Grand potential of free fermions on the diamond lattice at T = 1

The infinite diamond lattice has sites A and B in each cell (r₁,r₂,r₃). The bonds are A–B, A–B(−1,0,0), A–B(0,−1,0), A–B(0,0,−1) and their translates, where a bare letter means cell 0. Spinless fermions hop with the one-particle matrix h, whose elements are −1 on every bond, with site energies 2 on A and 0 on B measured from the chemical potential. With Boltzmann's constant 1, bound W = 1/2 − T ln 2 − Ω, where Ω is the grand potential per site.

Bounds are rounded outwards (lower ones down, upper ones up), and the gaps between them come from the printed numbers. The factor by which the site weights grow is rounded up to a multiple of 1/2.

Over h's eigenvalues ε, Ω = ⟨ε⟩/2 − T⟨ln 2cosh(ε/2T)⟩. So W is the mean of g(x) = ln cosh((1/2)√x) over the spectrum of x = h². As a sum of T ln(1 + x/ν²) over Matsubara frequencies ν, g has derivatives of alternating sign. The absolute entries of h map the site weights (4, 3) to (20, 16), at most 11/2 times as much, so x ≤ 121/4.

Summing the squares in a row of hᵏ gives the diagonal of h²ᵏ.
At A, h²: 2² + 4×1² = 8; h⁴: 8² + 4×2² + 12×1² = 92; h⁶: 24² + 4×11² + 12×4² + 12×2² + 12×1² = 1312; h⁸: 92² + 4×36² + 12×24² + 12×8² + 18×4² + 24×2² + 12×1² = 21724.
At B, h²: 4×1² = 4; h⁴: 4² + 4×2² + 12×1² = 44; h⁶: 4×11² + 8² + 24×2² + 12×1² = 656; h⁸: 44² + 4×36² + 12×16² + 12×8² + 18×4² + 24×2² + 12×1² = 11356.

For k = 0, 1, …, the moments mₖ = ⟨xᵏ⟩ begin 1, 6, 68, 984, 16540, 306696, 6074528, 125949312. The means of (121/4 − x)xᵏ begin 97/4, 227/2, 1073, 13226, 193639, 3203026.

A Gauss, Radau or Lobatto rule replaces the spectrum by a few weighted nodes with the same moments up to order K, fixing none, one or both ends of x's range as nodes. The others are the roots of a polynomial that is orthogonal under the weight which vanishes at those ends. The rule integrates a Hermite interpolant of g, whose remainder has one sign, so rules with a node at 0 give lower bounds and the others upper bounds.
K = 1: Lobatto gives (97/121) g(0) + (24/121) g(121/4), so W ≥ 0.408.
   Gauss gives g(6), so W ≤ 0.615.
K = 2: Radau gives (8/17) g(0) + (9/17) g(34/3), so W ≥ 0.542.
   Radau gives 0.9484 g(454/97) + (512/9921) g(121/4) ≈ 0.4717 + 0.1064, so W ≤ 0.579.
K = 3: Lobatto gives 0.4048 g(0) + 0.5773 g(2146/227) + 0.017927 g(121/4) ≈ 0 + 0.5134 + 0.0369, so W ≥ 0.5503.
   Gauss, from the roots of x² − 18x + 40, gives 0.7343 g(9 − √41) + 0.26574 g(9 + √41) ≈ 0.2163 + 0.3425, so W ≤ 0.5588.
K = 4: Radau, from the roots of 160x² − 4041x + 19558, gives 0.3166 g(0) + 0.5572 g(6.526) + 0.12618 g(18.730) ≈ 0 + 0.3672 + 0.1872, so W ≥ 0.5544.
   Radau, from the roots of 13138x² − 198945x + 349822, gives 0.6539 g(2.031) + 0.33834 g(13.112) + 0.007796 g(121/4) ≈ 0.1536 + 0.3870 + 0.0161, so W ≤ 0.5567.
K = 5: Lobatto, from the roots of 699644x² − 15573057x + 65695142, gives 0.2900 g(0) + 0.532888 g(5.65545) + 0.1737963 g(16.60310) + 0.0033297 g(121/4) ≈ 0 + 0.311519 + 0.236546 + 0.006862, so W ≥ 0.55492.
   Gauss, from the roots of 1032x³ − 32224x² + 237021x − 246382, gives 0.51377 g(1.2403) + 0.41267 g(9.3101) + 0.073556 g(20.674) ≈ 0.07585 + 0.36261 + 0.11702, so W ≤ 0.55548.

Gaps are relative to the last row's midpoint, W ≈ 0.555, and K = 9 is skipped.
K | W ≥ | W ≤ | gap/W
6 | 0.55519 | 0.55535 | 0.029%
7 | 0.555235 | 0.555277 | 0.0076%
8 | 0.555256 | 0.555268 | 0.0022%
10 | 0.55526073 | 0.55526167 | 0.00017%
11 | 0.55526095 | 0.55526123 | 5.0×10⁻⁵%
These rules and 14 exact moments took 0.1 s. The high-temperature series begins 3/4 − 17/48 + 41/120 − 14059/32256 ≈ 0.3016. Over a range of T, K = 8 gives:
T | W ≥ | W ≤
4 | 0.182275 | 0.182276
2 | 0.338909 | 0.338910
1 | 0.555256 | 0.555268
1/2 | 0.7582 | 0.7594
1/4 | 0.8900 | 0.9001

The derivatives of ½√x tanh(√x/2T) and of √x alternate too. At K = 11, the first gives the energy −0.3796081 ≤ ⟨H − μN⟩ ≤ −0.3796046 per site, hence for the entropy s = (⟨H − μN⟩ − Ω)/T, 0.3688000 ≤ s ≤ 0.3688039. The second gives −0.564 ≤ Ω ≤ −0.539 at T = 0.